Is Seidl's plan optimal for two electrons with a softened Coulomb repulsion?

On a continuous line, the unit cells from x = 0 to 8 have constant densities ρ = A 0.4, B 0.2, C 0.1, D 0.2, E 0.4, F 0.4, G 0.2, H 0.1. Pairs at distance d repel with w = 1/√(d² + 6.25). V is the least mean repulsion of any plan, a joint distribution of the 2 positions with density ρ.

Bounds on V are rounded outwards (lower ones down, upper ones up), and percentages come from the printed numbers. Numbers after “at least” are rounded down, and those after “within” up, as is the constant κ.

With ∫xρ = 7.5 and ∫x²ρ ≈ 38.07, the mean d² of a pair is at most 2(38.07 − 56.25/2) ≈ 19.9, which would need a fixed centre of mass. As w is falling and convex in d², V ≥ 0.195.

The running totals of ρ are 0.4, 0.6, 0.7, 0.9, 1.3, 1.7, 1.9, 2. Seidl's plan puts particles where they reach t and t + 1, for t uniform in (0, 1), moving linearly through
t | positions | repulsion, at the unrounded positions
0 | 0, 4.25 | 0.203
0.3 | 0.75, 5 | 0.203
0.4 | 1, 5.25 | 0.203
0.6 | 2, 5.75 | 0.222
0.7 | 3, 6 | 0.256
0.9 | 4, 7 | 0.256
1 | 4.25, 8 | 0.222
Integrating over t gives V ≤ 0.22243822. The plan would be optimal if w were convex in d, but w is concave below d ≈ 1.77. The tangent at d = 3.19 stays under w down to 0, and using it on that stretch makes w convex and gives V ≥ 0.22238759. The two differ because neighbours come within 3.00.

A plan on cell centres becomes a continuous one, with the same distances, when all particles slide together across their cells. This one gives V ≤ 0.2264:
probability | cells | d | repulsion, rounded
0.3 | AE | 4 | 0.2120
0.1 | AF | 5 | 0.1789
0.2 | BF | 4 | 0.2120
0.1 | CF | 3 | 0.2561
0.2 | DG | 3 | 0.2561
0.1 | EH | 3 | 0.2561

For a lower bound, take any plan and round each coordinate up or down at random, independently and without bias, to a mesh of spacing h. That adds a variance of h²/6 on average, so if w″ ≤ κ the repulsion rises by at most κh²/6 for each pair. Here w″ peaks at d² = 9.375, and κ = 0.013 suffices. Whatever the plan, each cell's weight goes equally to its ends, giving node occupations m. So for any potential u on the nodes, the rounded plan costs at least the mesh bound, Σmu + min(repulsion − Σu), minimized over all their configurations. For h = 1, with an optimal u rounded:
x = 0, 1, 2, 3, 4, 5, 6, 7, 8: m = 0.2, 0.3, 0.15, 0.15, 0.3, 0.4, 0.3, 0.15, 0.05; u = 0, 0.0331, 0.0662, 0.1103, 0.1544, 0.1213, 0.0881, 0.0441, 0
Rounded down, Σmu is 0.16429 and the minimum is 0.05757, with particles at 4 and 7.

Finer meshes, with upper bounds from sliding plans across cells of side h (the best of which stands for V in gap/V), give
h | nodes | mesh bound | κh²/6, rounded up | V ≥ | V ≤ | gap/V | time
1 | 9 | 0.2218 | 0.0022 | 0.2196 | 0.2264 | 3.1% | 0.02 s
1/2 | 17 | 0.22165 | 0.00055 | 0.22110 | 0.22373 | 1.2% | 0.01 s
1/4 | 33 | 0.222449 | 0.000136 | 0.222313 | 0.222490 | 0.080% | 0.01 s
1/8 | 65 | 0.222441 | 0.000034 | 0.222407 | 0.222451 | 0.020% | 0.02 s
1/16 | 129 | 0.2224389 | 0.0000085 | 0.2224304 | 0.2224414 | 0.0049% | 0.04 s
1/32 | 257 | 0.22243839 | 0.00000212 | 0.22243627 | 0.22243903 | 0.0012% | 0.1 s

The best of these bounds are 0.22243627 ≤ V ≤ 0.22243822, so Seidl's plan is within 0.00088%, but not proved optimal. Changing the range in w = 1/√(d² + s), and taking the better of the mesh h = 1/16 and the bounds from Seidl's plan:
s | V ≥ | V ≤ | Seidl's plan | which is
1 | 0.2604 | 0.2605 | 0.2605 | optimal, as the tangent at d = 1.28 leaves w unchanged at all its distances
2.25 | 0.2495 | 0.2496 | 0.2496 | optimal, as the tangent at d = 1.91 leaves w unchanged at all its distances
16 | 0.18081 | 0.18083 | 0.18213 | too high by at least 0.71%
56.25 | 0.11707 | 0.11708 | 0.11901 | too high by at least 1.6%